Conditions for an energy difference from 2-RDM bounds: 6 electrons in 7 orbitals of [H₃C···H···CN]⁺ with H1 1.78 Å from C2 and 1.10 Å from C6

The reacting complex [H₃C···H···CN]⁺, with H1 1.78 Å from C2 and 1.10 Å from C6, in a straight line. Its heavy atoms lie along y. Bond lengths in Å: C6–N 1.14. We keep 6 electrons in 7 localized RHF/cc-pVDZ orbitals, and freeze the other 16. Filled in the mean field: 1 = σ(H1–C6), 2 = πx(C6–N), 3 = πz(C6–N). Empty: 4 = py(C2), 5 = πx*(C6–N), 6 = πz*(C6–N), 7 = σ*(H1–C6).

H = Σ h_pq E_pq + ½ Σ (pq|rs)(E_pq E_rs − δ_qr E_ps), where E_pq = a_p†a_q + b_p†b_q, and a and b annihilate up and down electrons. Our bounds are for this finite model, defined by these rounded integrals, with h_pq = h_qp, (pq|rs) = (qp|rs) = (rs|pq) and all others zero. Repulsion integrals under 4 were replaced by their mean field. All energies are in millihartree.
h11 = −3133, h22 = −2882, h33 = −2882, h44 = −1486, h55 = −2539, h66 = −2539, h77 = −2273, h14 = 236, h17 = 301, h25 = −116, h36 = −116, h47 = −228
(11|11) = 676, (11|22) = 366, (11|33) = 366, (11|44) = 301, (11|55) = 396, (11|66) = 396, (11|77) = 668, (22|22) = 533, (22|33) = 490, (22|44) = 170, (22|55) = 533, (22|66) = 494, (22|77) = 387, (33|33) = 533, (33|44) = 170, (33|55) = 494, (33|66) = 533, (33|77) = 387, (44|44) = 636, (44|55) = 176, (44|66) = 176, (44|77) = 308, (55|55) = 563, (55|66) = 519, (55|77) = 417, (66|66) = 563, (66|77) = 417, (77|77) = 708
(12|12) = 18, (13|13) = 18, (14|14) = 30, (15|15) = 31, (16|16) = 31, (17|17) = 162, (23|23) = 22, (25|25) = 155, (26|26) = 15, (27|27) = 14, (35|35) = 15, (36|36) = 155, (37|37) = 14, (47|47) = 10, (56|56) = 22, (57|57) = 25, (67|67) = 25
(11|14) = −79, (11|25) = 112, (11|36) = 112, (22|14) = −39, (22|17) = −82, (22|25) = −30, (22|36) = −27, (22|47) = 20, (33|14) = −39, (33|17) = −82, (33|25) = −27, (33|36) = −30, (33|47) = 20, (44|14) = 59, (44|17) = 52, (44|25) = 31, (44|36) = 31, (44|47) = −32, (55|14) = −44, (55|17) = −91, (55|25) = −36, (55|36) = −32, (55|47) = 21, (66|14) = −44, (66|17) = −91, (66|25) = −32, (66|36) = −36, (66|47) = 21, (77|14) = −73, (77|17) = 6, (77|25) = 116, (77|36) = 116, (77|47) = 4
(12|15) = 23, (12|27) = −14, (12|45) = −4, (12|57) = −19, (13|16) = 23, (13|37) = −14, (13|46) = −4, (13|67) = −19, (14|17) = 12, (14|25) = −16, (14|36) = −16, (14|47) = −4, (15|27) = −18, (15|45) = −5, (15|57) = −24, (16|37) = −18, (16|46) = −5, (16|67) = −24, (17|25) = −34, (17|36) = −34, (17|47) = −28, (23|56) = 19, (25|36) = 125, (25|47) = 6, (26|35) = 15, (27|57) = 18, (36|47) = 6, (37|67) = 18, (45|57) = 4, (46|67) = 4

Let Δ be the energy of the lowest doublet with 5 electrons less that of the lowest singlet with 6, which is an ionization energy within these orbitals. The difference of two lower bounds only estimates Δ. A rigorous window takes each lower bound against the other state's upper bound, so its width is the sum of the two gaps. Which conditions narrow it? The variational 2-RDM (two-electron reduced density matrix) lower bound, or bootstrap, is a semidefinite program. Its unknowns are the one- and two-body moments (expectation values), and it minimizes ⟨H⟩ under conditions that the true state meets. The moments that it finds, the minimizer, need not be those of any state. They can be taken real, and averaged over spin rotations and the changes of orbitals' signs that leave H unchanged. For an open shell, averaging over rotations makes the program smaller but the bound weaker. We start with the sum rules ⟨N⟩ = 6, ⟨E_pq N⟩ = 6⟨E_pq⟩ and ⟨S²⟩ = 0 for the singlet, or ⟨N⟩ = 5, ⟨E_pq N⟩ = 5⟨E_pq⟩ and ⟨S²⟩ = ¾ for the doublet, and with ⟨O†O⟩ ≥ 0 for every O that removes two electrons (the P condition), adds two (Q) or moves one (G). At each step we try further conditions, going on to larger ones, up to a limit, if none gains much. We shortlist them by their results, and from that list keep for both states the cheapest that narrows the window at least two thirds as much as the best. Where a cost differs between the states we give the larger.

For orbital 1, say, α1 = a1†a1, β1 = b1†b1, α1′ = 1 − α1, n1 = E11, m1 = 2 − n1, S1 is its spin, and z1, s1 and d1 project on zero, single and double occupation. Numbers are computed in floating point unless they are called proved. Proved bounds are rounded outwards. Unproved energies and gains can be off by 1 in their last digit, as we round them so that they add up. Working uses the printed numbers, an expectation value given without working uses the unrounded moments, and a 0 may be a small number rounded.

The upper bounds come from trial states. Their main configurations are given as the number of electrons in each orbital, with their weights rounded down.
With 6 electrons, the lowest singlet eigenvector is at −11381.126, with 2220000 92.5%, 2110110 2.2%, 2020200 1.7%, 2200020 1.7%, 0220002 0.67%, 2000220 0.17%.
With 5 electrons, an equal mixture of the two degenerate lowest doublet eigenvectors is at −10690.241, with 2210000 46.2%, 2120000 46.2%, 2010200 1.0%, 2100020 1.0%, 2100110 0.85%, 2010110 0.85%.
They put Δ at 690.885.

Step 1. P, Q and G leave gaps of 7.573 and 18.002. So the difference of the two lower bounds has an error of −10.429, and the window on Δ has width 25.575.

We look at the singlet. We show a few of the moments, rounded, in units of 10⁻⁴. We mostly pick ones that differ a lot from the trial state's, or that a test below depends on.
moment | meaning | trial state | minimizer
z1 | σ(H1–C6) empty | 87 | 124
m1m2 | holes in σ(H1–C6) times holes in πx(C6–N) | 37 | 182
m1m3 | holes in σ(H1–C6) times holes in πz(C6–N) | 37 | 182
m1n5 | holes in σ(H1–C6) times electrons in πx*(C6–N) | 44 | 164
S1·S2 | spin correlation of σ(H1–C6) and πx(C6–N) | −14 | −16
E71² | a pair from σ(H1–C6) to σ*(H1–C6) | −1687 | −1908
E52E63 | electrons from πx(C6–N) to πx*(C6–N) and from πz(C6–N) to πz*(C6–N) | −2885 | −3225
Against the trial state, the minimizer changes the terms of H that move no electrons by +11.94. Among the others, it saves most on moving two electrons from πx(C6–N) and πz(C6–N) to πx*(C6–N) and πz*(C6–N) (−8.26), then a pair from σ(H1–C6) to σ*(H1–C6) (−3.57), then a pair from πx(C6–N) to πx*(C6–N) (−2.67).
With K = n4 + n5 + n6 + n7 electrons excited, ⟨K(K − 1)⟩/⟨K⟩ would be 1 for double excitations alone. It is 1.14 in the trial state and 1.45 in the minimizer, whose excitations come in larger bunches.

To find the numbered tests, we scan thousands of simple inequalities at the minimizer, and pick a few that it breaks, favouring short ones with a large estimated gain. For contrast, we sometimes add one that it meets.

(1) The spin of σ(H1–C6) can't pair fully with πx(C6–N) and πz(C6–N) at once. They have spin j ≤ 1, and its product with a spin ½ is at least −(j + 1)/2. So S1·(S2 + S3) ≥ −s1.
⟨s1 + S1·S2 + S1·S3⟩ = 8 + (−16) + (−16) = −24, which is impossible. The trial state gives 15.2. Mixing in 24/39.2 ≈ 61% of the trial state would repair it, so alone it can close at most that much of the gap.

We look at the doublet.
moment | meaning | trial state | minimizer
m1n5 | holes in σ(H1–C6) times electrons in πx*(C6–N) | 52 | 459
S1·S2 | spin correlation of σ(H1–C6) and πx(C6–N) | −18 | −134
S2·S3 | spin correlation of πx(C6–N) and πz(C6–N) | −2 | 137
S2·S6 | spin correlation of πx(C6–N) and πz*(C6–N) | 15 | 81
E52E63 | electrons from πx(C6–N) to πx*(C6–N) and from πz(C6–N) to πz*(C6–N) | −1805 | −2212
Against the trial state, the minimizer changes the terms of H that move no electrons by +16.93. Among the others, it saves most on moving two electrons from πx(C6–N) and πz(C6–N) to πx*(C6–N) and πz*(C6–N) (−9.72), then a pair from πx(C6–N) to πx*(C6–N) (−7.09), then a pair from πz(C6–N) to πz*(C6–N) (−7.09).

(2) Let T = S1 + S2 + S4, the spin of σ(H1–C6), πx(C6–N) and py(C2), and X = s2 − s1 − s4. If just 2 is singly occupied, X = 1 and a spin is left over, so T² ≥ ¾. Otherwise X ≤ 0. So T² ≥ ¾X.
⟨T² − ¾X⟩ = ⟨(3/2) s1 + (3/2) s4 + 2 S1·S2 + 2 S1·S4 + 2 S2·S4⟩ = (3/2)(238) + (3/2)(100) + 2(−134) + 2(−71) + 2(5) = 107, so it holds. The trial state gives 325.

(3) The spin of πx(C6–N) can couple to πz*(C6–N) only while that holds one electron, and S2·S6 is −¾ in a singlet and ¼ in a triplet. So S2·S6 ≤ ¼ s6.
⟨¼ s6 − S2·S6⟩ = ¼(122) − 81 = −50.5, which is impossible. The trial state gives 42. So alone it can close at most 50.5/92.5 ≈ 55% of the gap.

(4) X = α4 + α5 + α6 + α7 − α1′ takes integer values, so X(X − 1) ≥ 0.
⟨½X(X − 1)⟩ = ⟨α1′ − α1′α4 − α1′α5 − α1′α6 − α1′α7 + α4α5 + α4α6 + α4α7 + α5α6 + α5α7 + α6α7⟩ = 271 − 50 − 114 − 114 − 161 + 1 + 1 + 0 + 50 + 27 + 27 = −62, which is impossible. The trial state gives 38. So alone it can close at most 62/100 ≈ 62% of the gap.

Erdahl's T1 condition is ⟨O†O + OO†⟩ ≥ 0 for any sum O of products of three annihilators. The three-body terms cancel. T2 is like T1, but for products of a creator followed by two annihilators. T2′ extends T2 by letting each of its two squares add its own single annihilators, on any of the same orbitals, to O. Braces limit O to some orbitals. Three sets in braces give the orbitals for each of O's three factors. Doublet or quartet limits O to that spin. We can ask that a few orbitals have a positive reduced density matrix, with only the electron numbers and spins that the other orbitals can complete. Its higher moments are new unknowns, shared with any other condition on those orbitals.
A condition's cost is its number of Lagrange multipliers: one for an equation or inequality, and r(r + 1)/2 for each spin block with r rows, which makes 3724 for P, Q and G. Its gain is the rise in the bound when we add it and solve again.
To search for good orbitals for a type of condition, we estimate the gains of many choices for one state, solve with up to three of the most promising, and list the best for that state. Other candidates may just take the orbitals of a numbered test. In all we solve with 27 conditions, and list 13. From a long list like this one we also drop some at random, but never the best of all for that state.
condition | cost | singlet's gain | doublet's gain | error | width
(1) alone | 1 | 0.098 | 0.022 | −10.505 | 25.455
(3) alone | 1 | 0.000 | 0.130 | −10.299 | 25.445
(4) alone | 1 | 0.000 | 1.359 | −9.070 | 24.216
(3) for every choice of orbitals | 42 | 0.146 | 0.322 | −10.253 | 25.107
density matrix of {1,2,3} | 105 | 0.098 | 0.023 | −10.504 | 25.454
(2) for every choice of orbitals | 105 | 0.000 | 0.000 | −10.429 | 25.575
T1 on {2,3}{2,5,6}{3,5,6} | 181 | 0.524 | 1.828 | −9.125 | 23.223
T1 on {2,3,5,6} | 220 | 0.549 | 1.937 | −9.041 | 23.089
doublet T1 on {1,2,7}{1,5,7}{2,4,5,7} | 595 | 0.946 | 0.634 | −10.741 | 23.995
T2 on {5,6}†{2,3,5,6}{2,3,5,6} | 606 | 0.579 | 2.019 | −8.989 | 22.977
T1 on {1,2,3,5,6} | 875 | 0.679 | 2.278 | −8.830 | 22.618
T1 on {1,2,3}{2,3,7}{1,3,5,6,7} | 1312 | 2.106 | 1.991 | −10.544 | 21.478
T2′ on {2,5,6}†{2,3,5}{2,3,6} | 1446 | 0.747 | 4.433 | −6.743 | 20.395
We keep T1 on {1,2,3}{2,3,7}{1,3,5,6,7}, and the gaps become 5.467 and 16.011.

Step 2. The doublet has the larger gap. The unit is now 10⁻³.
moment | meaning | trial state | minimizer
d5 | πx*(C6–N) doubly occupied | 11 | 21
m1n5 | holes in σ(H1–C6) times electrons in πx*(C6–N) | 5 | 40
m1n6 | holes in σ(H1–C6) times electrons in πz*(C6–N) | 5 | 40
S3·S5 | spin correlation of πz(C6–N) and πx*(C6–N) | 2 | 9
E52E63 | electrons from πx(C6–N) to πx*(C6–N) and from πz(C6–N) to πz*(C6–N) | −180 | −214

The negative eigenvalues of the whole T1 matrix, over spin orbitals, add up to −149 in those units, with most weight on products of the orbitals 156 (27%), 157 (16%), 167 (16%) and 155 (5%). Those of T2 add up to −623, led by 2†17 (5%), 3†17 (5%), 2†15 (4%) and 3†16 (4%).

(5) W = S5·S6 − 3 S3·S5 vanishes unless πx*(C6–N) has an unpaired electron. If only orbital 6 has one too, W ≥ −¾, and if only 3 has, W ≥ −¾. If both have, W is −½ in the quartet and ½ ± ½√13 in the doublets. So, rounding down, W ≥ −(11/8) s5.
⟨(11/8) s5 + S5·S6 − 3 S3·S5⟩ = (11/8)(13) + (−7) − 3(9) ≈ −16.1, which is impossible. The trial state gives 23.3. So alone it can close at most 16.1/39.4 ≈ 41% of the gap.

(6) X = α4 + β5 + β6 + α7 − α1′ takes integer values, so X(X − 1) ≥ 0.
⟨½X(X − 1)⟩ = ⟨α1′ − α1′α4 − α1′β5 − α1′β6 − α1′α7 + α4β5 + α4β6 + α4α7 + β5β6 + β5α7 + β6α7⟩ = 25 − 6 − 10 − 10 − 15 + 0 + 0 + 0 + 4 + 4 + 4 = −4, which is impossible. The trial state gives 4.7. So alone it can close at most 4/8.7 ≈ 46% of the gap.

We solve with 17 conditions, and list 8.
condition | cost | singlet's gain | doublet's gain | error | width
(5) alone | 1 | 0.000 | 0.311 | −10.233 | 21.167
(6) alone | 1 | 0.000 | 0.391 | −10.153 | 21.087
density matrix of {3,5,6} | 105 | 0.000 | 1.265 | −9.279 | 20.213
doublet T1 on {7}{1,5,6}{1,2,3,4,5,6} | 378 | 0.016 | 1.199 | −9.361 | 20.263
T2 on {5,6}†{2,3,5,6}{2,3,5,6} | 606 | 0.019 | 1.935 | −8.628 | 19.524
density matrix of {2,3,5,6} | 902 | 1.065 | 9.200 | −2.409 | 11.213
quartet T2 on {1,2,4,5,7} | 1275 | 0.597 | 0.841 | −10.300 | 20.040
T1 on {1,7}{1,5,6}{2,3,4,5,6,7} | 1516 | 0.704 | 2.422 | −8.826 | 18.352
We keep the density matrix of {2,3,5,6}, and the gaps become 4.402 and 6.811.

Step 3. The doublet has the larger gap. The unit is now 10⁻⁴.
moment | meaning | trial state | minimizer
m1n5 | holes in σ(H1–C6) times electrons in πx*(C6–N) | 52 | 191
S1·S2 | spin correlation of σ(H1–C6) and πx(C6–N) | −18 | −58
S1·S3 | spin correlation of σ(H1–C6) and πz(C6–N) | −18 | −58
E71E52 | electrons from σ(H1–C6) to σ*(H1–C6) and from πx(C6–N) to πx*(C6–N) | 420 | 706
E71E63 | electrons from σ(H1–C6) to σ*(H1–C6) and from πz(C6–N) to πz*(C6–N) | 420 | 706

We solve with 22 conditions, and list 11.
condition | cost | singlet's gain | doublet's gain | error | width
T1 on {1,4,5,7} | 220 | 0.208 | 0.085 | −2.532 | 10.920
T1 on {1,2,4,5,7} | 875 | 0.565 | 0.470 | −2.504 | 10.178
doublet T1 on {7}{1,2,3,4,5,6}{1,2,3,4,5,6,7} | 903 | 0.652 | 1.040 | −2.021 | 9.521
T2 on {1,2,5}†{1,7}{2,4,5,7} | 1266 | 0.328 | 0.749 | −1.988 | 10.136
quartet T2 on {1,2,4,5,7} | 1275 | 0.424 | 0.574 | −2.259 | 10.215
density matrices of {1,2,5,7} and {1,3,6,7} | 1804 | 1.461 | 2.786 | −1.084 | 6.966
T1 on {1,7}{4,5,6,7}{1,2,3,4,5,6} | 2229 | 1.070 | 1.502 | −1.977 | 8.641
T1 on {1,2,3,5,6,7} | 2695 | 0.435 | 1.044 | −1.800 | 9.734
T2 on {1,2,3,5,7}†{1,7}{2,4,5,7} | 3480 | 0.459 | 0.920 | −1.948 | 9.834
all of T1 | 6958 | 1.734 | 2.258 | −1.885 | 7.221
T2′ on {1,4,5,6,7}†{1,7}{1,2,3,4,5,7} | 7590 | 1.279 | 2.226 | −1.462 | 7.708
We keep the density matrices of {1,2,5,7} and {1,3,6,7}, and the gaps become 2.941 and 4.025.

Step 4. The doublet has the larger gap.
moment | meaning | trial state | minimizer
S5·S6 | spin correlation of πx*(C6–N) and πz*(C6–N) | −36 | −53
S5·S7 | spin correlation of πx*(C6–N) and σ*(H1–C6) | −9 | −21
S6·S7 | spin correlation of πz*(C6–N) and σ*(H1–C6) | −9 | −21
E71E52 | electrons from σ(H1–C6) to σ*(H1–C6) and from πx(C6–N) to πx*(C6–N) | 420 | 637
E71E63 | electrons from σ(H1–C6) to σ*(H1–C6) and from πz(C6–N) to πz*(C6–N) | 420 | 637

We solve with 7 conditions, and list 5.
condition | cost | singlet's gain | doublet's gain | error | width
density matrix of {1,2,4,7} | 902 | 0.572 | 0.538 | −1.118 | 5.856
density matrix of {1,3,4,7} | 902 | 0.572 | 0.538 | −1.118 | 5.856
quartet T2 on {1,2,3,4,6,7} | 4095 | 0.188 | 0.202 | −1.070 | 6.576
doublet T1 | 6328 | 0.673 | 0.593 | −1.164 | 5.700
all of T1 | 6958 | 0.673 | 0.593 | −1.164 | 5.700
We keep the density matrix of {1,2,4,7}, and the gaps become 2.369 and 3.487.

In one more step we find no promising test that differs much from the earlier ones. We solve with 7 conditions, but the one that we would keep narrows the window by only 12%. We stop without it.

For comparison, P, Q and G would leave 3.253 and 11.852 with all of T1 at a cost of 6958, or 0.843 and 3.312 with all of T2′ at a cost of 74781.

For the member of the multiplet with Sz = S, which S₊ annihilates, instead of the average over rotations, P, Q and G alone would cost 10675 and leave an energy gap of 9.396 for the doublet.

For the conditions that we kept, the Lagrange multipliers write H as a constant plus terms with nonnegative expectation values (a sum-of-squares certificate, too long to print). Rounding them and the trial states, checking in exact arithmetic and rounding the result outwards proves −11383.495 ≤ E(singlet) ≤ −11381.125 and −10693.728 ≤ E(doublet) ≤ −10690.241.
So 687.397 ≤ Δ ≤ 693.254.